Building Bazley's bound for ¹A₁′, ³E′ and ¹E′ in two electrons on four charges 3/4 (centred triangle, R = 2.5 bohr)

Two electrons move in the continuum around fixed point charges: X(2), X(3) and X(4) form an equilateral triangle, at a distance R from X(1) at its centre, where R = 2.5. In atomic units Ĥ = h₁ + h₂ + 1/r₁₂, with h = −∇²/2 − (3/4)/r_X(1) − (3/4)/r_X(2) − (3/4)/r_X(3) − (3/4)/r_X(4). Energies omit the Coulomb energy among the centres, 3·(9/16)/2.5 + 3·(9/16)/4.33 ≈ 1.065. The point group is D3h, with X(1) at (0, 0, 0), X(2) at (2.50, 0, 0), X(3) at (−1.25, 2.17, 0) and X(4) at (−1.25, −2.17, 0). In each of the sectors ¹A₁′ (totally symmetric), ³E′ (transforming like x) and ¹E′, the levels are E₀ ≤ E₁ ≤ …, with each multiplet counted once. Which configurations carry the lower bound on E₀?

Bounds are rounded outwards (lower ones down, upper ones up). Gaps and percentages come from the printed numbers.

The states of h below −0.202 are counted by the eigenvalues above 1 of its Birman–Schwinger kernel. Expanding that in 1540 Sturmians, with a bound on the rest, shows that eigenvalue number 31 is at most 0.969, so there are only 30: 7×a₁′ + 6×e′ + 4×a₂″ + 3×e″ + a₂′. Gaussian orbitals |i⟩ approximate those, and 2×a₁′ + 2×e′ + e″ more, marked °, allow for correlation. Bounds on their residuals prove h ≥ Σ eᵢ|i⟩⟨i| − 0.202(1 − P), where P projects on all 38. These are the main ones used below, with their radius about the centre of charge, their mean inverse distance from each kind of centre (which shows where they sit) and their e:

orbital | √⟨r²⟩ | ⟨1/r_X(1)⟩ | ⟨1/r_X(2)⟩ | e
1a₁′ | 1.93 | 0.82 | 0.42 | −1.1746
1e′ | 2.88 | 0.41 | 0.46 | −0.8567
1a₂″ | 3.21 | 0.40 | 0.30 | −0.6377
2a₁′ | 3.50 | 0.55 | 0.37 | −0.6358
2e′ | 4.0 | 0.31 | 0.30 | −0.5053
3a₁′ | 4.6 | 0.27 | 0.26 | −0.4467
3e′ | 5.8 | 0.23 | 0.22 | −0.3934
6e′ | 9.9 | 0.15 | 0.14 | −0.2330
8a₁′° | 5.0 | 0.60 | 0.35 | −0.1450
8e′° | 5.3 | 0.45 | 0.33 | −0.0948

Without repulsion a configuration has its bare energy, the sum of its e. A state with an electron outside P is only known to lie above −1.1746 − 0.202 = −1.3766, a ceiling on every bound from these orbitals. Bazley's projection restores part of the repulsion: by Cauchy–Schwarz, 1/r₁₂ is at least the operator that is (Q r₁₂ Q)⁻¹ on a set Q of configurations and 0 elsewhere, so that replacement lowers every level. A bound is set either by an eigenvalue of the matrix inside Q or by something left outside. Q starts from the lowest configuration. Each later step adds the lowest one outside if that holds the bound down, and otherwise the one that gains most at that step. The first few give a certificate: with their bare energies D on a diagonal and a rounded matrix M ≥ Q r₁₂ Q, completing squares in D + M⁻¹ − x leaves as many negative ones as there are eigenvalues below x. That is done with the exact M⁻¹ and shown rounded, without terms under 0.0005, and rounding M and x can leave it a little below the table's row for the same configurations. The conclusions use each table's last row, and not these short certificates.

¹A₁′ has 9·10/2 (a₁′⊗a₁′) + 8·9/2 (e′⊗e′) + 4·5/2 (a₂″⊗a₂″) + 4·5/2 (e″⊗e″) + 1·2/2 (a₂′⊗a₂′) = 102 configurations. From above, 128 correlated Gaussians give −1.9067, which leaves 0.4425 to recover from bare (1a₁′)².

added to Q | its bare energy | bound set by | E₀ ≥ | recovered
(1a₁′)² | −1.1746 − 1.1746 = −2.3492 | Q's matrix | −1.9456 | 91.2%
1a₁′ 2a₁′ | −1.1746 − 0.6358 = −1.8104 | Q's matrix | −1.9366 | 93.2%
(1e′)² | −0.8567 − 0.8567 = −1.7134 | Q's matrix | −1.9306 | 94.6%
(1a₂″)² | −0.6377 − 0.6377 = −1.2754 | Q's matrix | −1.9290 | 95.0%
1e′ 3e′ | −0.8567 − 0.3934 = −1.2501 | Q's matrix | −1.9278 | 95.2%
1a₁′ 8a₁′° | −1.1746 − 0.1450 = −1.3196 | Q's matrix | −1.9269 | 95.4%
(2a₁′)² | −0.6358 − 0.6358 = −1.2716 | Q's matrix | −1.9259 | 95.7%
all 102 |  | Q's matrix | −1.9168 | 97.7%

For the first three, with x = −1.934:

rows of M | rows of M⁻¹, to four decimals | diagonal of D + M⁻¹ − x
2.49  −0.79  0.59 | 0.4422  0.0850  −0.0574 | 0.0270
−0.79  3.53  −0.86 | 0.0850  0.3190  0.0686 | 0.4426
0.59  −0.86  3.27 | −0.0574  0.0686  0.3342 | 0.5548

The quadratic form is about 0.555(v₃ − 0.104v₁ + 0.124v₂)² + 0.434(v₂ + 0.212v₁)² + 0.0015v₁². Outside Q nothing is below 1a₁′ 3a₁′ at −1.6213, so E₀ ≥ −1.934, against the table's −1.9306.

³E′ has 9·8 (a₁′⊗e′) + 8·7/2 (e′⊗e′) + 8·1 (e′⊗a₂′) + 4·4 (a₂″⊗e″) + 4·3/2 (e″⊗e″) = 130 configurations. From above, 128 correlated Gaussians give −1.7363, which leaves 0.2950 to recover from bare 1a₁′ 1e′.

added to Q | its bare energy | bound set by | E₀ ≥ | recovered
1a₁′ 1e′ | −1.1746 − 0.8567 = −2.0313 | Q's matrix | −1.7561 | 93.3%
1e′ 2a₁′ | −0.8567 − 0.6358 = −1.4925 | Q's matrix | −1.7499 | 95.4%
1a₁′ 3e′ | −1.1746 − 0.3934 = −1.5680 | Q's matrix | −1.7480 | 96.0%
1e′ 2e′ | −0.8567 − 0.5053 = −1.3620 | Q's matrix | −1.7463 | 96.6%
1a₁′ 8e′° | −1.1746 − 0.0948 = −1.2694 | Q's matrix | −1.7454 | 96.9%
1a₁′ 6e′ | −1.1746 − 0.2330 = −1.4076 | Q's matrix | −1.7446 | 97.2%
2a₁′ 3e′ | −0.6358 − 0.3934 = −1.0292 | Q's matrix | −1.7440 | 97.4%
all 130 |  | Q's matrix | −1.7393 | 99.0%

For the first three, with x = −1.75:

rows of M | rows of M⁻¹, to four decimals | diagonal of D + M⁻¹ − x
3.65  −0.83  −0.55 | 0.2892  0.0503  0.0252 | 0.0079
−0.83  4.64  0.26 | 0.0503  0.2248  −0.0053 | 0.4823
−0.55  0.26  5.80 | 0.0252  −0.0053  0.1750 | 0.3570

The quadratic form is about 0.482(v₂ + 0.104v₁ − 0.011v₃)² + 0.357(v₃ + 0.072v₁)² + 0.0008v₁². Outside Q nothing is below 1a₁′ 2e′ at −1.6799, so E₀ ≥ −1.75, against the table's −1.7480.

¹E′ has 9·8 (a₁′⊗e′) + 8·9/2 (e′⊗e′) + 8·1 (e′⊗a₂′) + 4·4 (a₂″⊗e″) + 4·5/2 (e″⊗e″) = 142 configurations. From above, 128 correlated Gaussians give −1.6503, which leaves 0.3810 to recover from bare 1a₁′ 1e′.

added to Q | its bare energy | bound set by | E₀ ≥ | recovered
1a₁′ 1e′ | −1.1746 − 0.8567 = −2.0313 | (1e′)² | −1.7134 | 83.4%
(1e′)² | −0.8567 − 0.8567 = −1.7134 | 1a₁′ 2e′ | −1.6799 | 92.2%
1a₁′ 2e′ | −1.1746 − 0.5053 = −1.6799 | Q's matrix | −1.6757 | 93.3%
1a₁′ 3e′ | −1.1746 − 0.3934 = −1.5680 | Q's matrix | −1.6718 | 94.4%
1a₁′ 8e′° | −1.1746 − 0.0948 = −1.2694 | Q's matrix | −1.6690 | 95.1%
1e′ 2e′ | −0.8567 − 0.5053 = −1.3620 | Q's matrix | −1.6669 | 95.6%
1a₁′ 6e′ | −1.1746 − 0.2330 = −1.4076 | Q's matrix | −1.6648 | 96.2%
all 142 |  | Q's matrix | −1.6582 | 97.9%

For the first four, with x = −1.674:

rows of M | rows of M⁻¹, to four decimals | diagonal of D + M⁻¹ − x
2.81  −0.60  0.12  −0.70 | 0.3801  0.0590  −0.0054  0.0456 | 0.0228
−0.60  3.75  −0.59  0.08 | 0.0590  0.2822  0.0392  0.0016 | 0.2428
0.12  −0.59  4.06  0.24 | −0.0054  0.0392  0.2529  −0.0117 | 0.2470
−0.70  0.08  0.24  5.76 | 0.0456  0.0016  −0.0117  0.1796 | 0.2856

The quadratic form is about 0.286(v₄ + 0.160v₁ + 0.006v₂ − 0.041v₃)² + 0.246(v₃ − 0.014v₁ + 0.159v₂)² + 0.237(v₂ + 0.251v₁)² + 0.0006v₁². Outside Q nothing is below 1e′ 2a₁′ at −1.4925, so E₀ ≥ −1.674, against the table's −1.6718.

Taking out of the full Q every configuration with an orbital of one symmetry lowers the bounds by:

orbitals | ¹A₁′ | ³E′ | ¹E′
a₁′ | 0.4324 (to bare (1a₁′)²) | 0.2920 (to bare 1a₁′ 1e′) | 0.3731 (to bare 1a₁′ 1e′)
e′ | 0.0116 | 0.2920 (to bare 1a₁′ 1e′) | 0.3731 (to bare 1a₁′ 1e′)
a₂″ | 0.0025 | 0.0007 | 0.0020
e″ | 0.0004 | 0.0007 | 0.0020
a₂′ | under 0.0001 | under 0.0001 | 0.0001

The full bounds took 43 s. In the vector that attains each (uncertified), the slack comes from the projected repulsion and from replacing h by e. Those two parts reach from the unrounded bound up to that vector's own true energy, and so need not add up to the gap to the Gaussians' upper bound. That gap is also given relative to the ionization energy (the ion's ground energy, from a separate trial function, less this level's upper bound: −1.174 + 1.906 = 0.732 for ¹A₁′, −1.174 + 1.736 = 0.562 for ³E′, −1.174 + 1.650 = 0.476 for ¹E′).

sector | leading weights | true − projected repulsion | ⟨h₁ + h₂⟩ − bare | gap
¹A₁′ | (1a₁′)² 0.907, 1a₁′ 2a₁′ 0.061, (1e′)² 0.024 | 0.3899 − 0.3764 = 0.0135 | 0.0008 | 0.0101 (1.4%)
³E′ | 1a₁′ 1e′ 0.971, 1e′ 2a₁′ 0.014, 1a₁′ 3e′ 0.0082 | 0.2784 − 0.2757 = 0.0027 | 0.0008 | 0.0030 (0.53%)
¹E′ | 1a₁′ 1e′ 0.874, (1e′)² 0.070, 1a₁′ 3e′ 0.036 | 0.3317 − 0.3215 = 0.0102 | 0.0014 | 0.0079 (1.7%)